Magnetization steps of spins 1 on a tube of 6 stacked triangles

All 18 sites have spin s = 1. H = Σ J Sᵢ·Sⱼ over 33 bonds:
J = 4 on 1–4, 2–5, 3–6, 4–7, 5–8, 6–9, 7–10, 8–11, 9–12, 10–13, 11–14, 12–15, 13–16, 14–17, 15–18
J = 3 on 1–2, 1–3, 2–3, 4–5, 4–6, 5–6, 7–8, 7–9, 8–9, 10–11, 10–12, 11–12, 13–14, 13–15, 14–15, 16–17, 16–18, 17–18
Bound the lowest energy E(S) of each total spin. With M the total Sᶻ, which M are provably the ground state's in H − hM?

Bounds on E(S) are rounded outwards (lower ones down, upper ones up), and the largest ε is rounded up. Gaps come from the printed bounds.

The polarized state has E(18) = 18×3 + 15×4 = 114. A magnon Σ uᵢS⁻ᵢ lowers this by ε if εuᵢ = Σⱼ J sⱼ(uᵢ − uⱼ). Here Σⱼ J sⱼ is 10 on {1,2,3,16,17,18} and 14 on {4…15}, which leads to ε(ε − 4)(ε − 8)(ε − 9)²(ε − 12)(ε − 13)²(ε − 17)²(ε − 21)²(ε² − 16ε + 16)(ε² − 34ε + 241)² = 0. The largest ε is the top root of ε² − 34ε + 241, just under 23.9283 (2-fold). With each spin split into 2s spins 1/2, magnons are bosons whose hard cores and SᶻSᶻ repulsion (J > 0) only raise the energy, so E(18 − k) ≥ 114 − 23.9283k, and ε is the saturation field.

For S = 15, split H − 25M into solvable pieces, whose minima add up to a lower bound. S(A) sums the spins on the sites A, and a ⊗ b → c gives the sizes of two spins and of their sum. M′ is a piece's own M:
  4 S₁·S₄ − 8M′ is least at 1 ⊗ 1 → 1: 4×(−1) − 8×1 = −12; likewise S₂·S₅, S₃·S₆, S₁₃·S₁₆, S₁₄·S₁₇ and S₁₅·S₁₈
  4 S₄·S₇ − 8M′ is least at 1 ⊗ 1 → 1: 4×(−1) − 8×1 = −12; likewise S₅·S₈, S₆·S₉, S₁₀·S₁₃, S₁₁·S₁₄ and S₁₂·S₁₅
  4 S₇·S₁₀ − 8M′ is least at 1 ⊗ 1 → 1: 4×(−1) − 8×1 = −12; likewise S₈·S₁₁ and S₉·S₁₂
  1.5 S(1,2,3)² − 9M′ is least at spin 2: 1.5×6 − 9×2 = −9; likewise S(16,17,18)²
  1.5 S(4,5,6)² − 9M′ is least at spin 2: 1.5×6 − 9×2 = −9; likewise S(13,14,15)²
  1.5 S(7,8,9)² − 9M′ is least at spin 2: 1.5×6 − 9×2 = −9; likewise S(10,11,12)²
The pieces' fields total 9 + 8 = 17 on 1, 2, 3, 16, 17, 18; 9 + 2×8 = 25 on 4…15. The field missing on single spins costs at most 6×8×1 = 48. Subtract the squares' s(s+1) terms, 54. The sum is −6×12 − 6×12 − 3×12 − 2×9 − 2×9 − 2×9 − 48 − 54 = −336, so at M = S, E(S) ≥ −336 + 25S.

A moment bound minimizes ⟨H⟩ requiring only ⟨O†O⟩ ≥ 0 for spin polynomials O of a given degree, and that S² acts as S(S+1) in the moments used. From degree 2 it also uses two facts about a sector's lowest state: ⟨[H, Sᵢ·Sⱼ×Sₖ]⟩ = 0, and ⟨[O, [H, O]]⟩ ≥ 0 for O = Σ c Sᵢ·Sⱼ. At S = 15 the sizes are 21 (<0.1 s) and 1116 (5 s) moments. Certified bounds on E(S), with the pieces retuned for each S:
S | multiplets | magnons ≥ | pieces ≥ | degree 1 ≥ | degree 2 ≥ | trial ≤
17 | 17 | 90.07 | 89.00 | 10.08 | 88.59 | 90.08
16 | 153 | 66.14 | 64.00 | −10.79 | 65.00 | 67.60
15 | 951 | 42.21 | 39.00 | −30.32 | 43.05 | 46.25
14 | 4539 | 18.28 | 14.00 | −48.55 | 22.65 | 26.73
13 | 17,595 | −5.65 | −8.00 | −65.48 | 3.72 | 8.39
12 | 57,324 | −29.57 | −30.00 | −81.14 | −13.75 | −8.81
11 | 160,548 | −53.50 | −47.00 | −95.55 | −29.81 | −24.35
10 | 392,598 | −77.43 | −64.00 | −108.72 | −44.49 | −38.78
9 | 847,382 | −101.36 | −80.00 | −120.65 | −57.79 | −52.09
8 | 1,626,322 | −125.29 | −96.00 | −131.37 | −69.74 | −63.93
7 | 2,787,966 | −149.22 | −107.00 | −140.88 | −80.35 | −74.64
6 | 4,276,350 | −173.14 | −118.00 | −149.18 | −89.64 | −84.25
5 | 5,860,206 | −197.07 | −127.34 | −156.28 | −97.62 | −92.34
4 | 7,131,024 | −221.00 | −132.67 | −162.20 | −104.29 | −99.31
3 | 7,596,144 | −244.93 | −137.00 | −166.92 | −109.64 | −105.09
2 | 6,857,307 | −268.86 | −141.34 | −170.47 | −113.66 | −109.40
1 | 4,805,595 | −292.79 | −145.67 | −172.83 | −116.29 | −112.44
0 | 1,730,787 | −316.71 | −150.00 | −174.01 | −117.54 | −113.94

Relative to the spectrum's width, about 114 + 113.94 = 227.94, the worst gaps to the trial energies are 89% for magnons (at S = 0), 16% for pieces (at S = 0), 35% for degree 1 (at S = 17) and 2.5% for degree 2 (at S = 8).

M = S is lowest wherever its trial energy − hS is below the lower bound − hS′ of every other spin S′. That proves no step below saturation.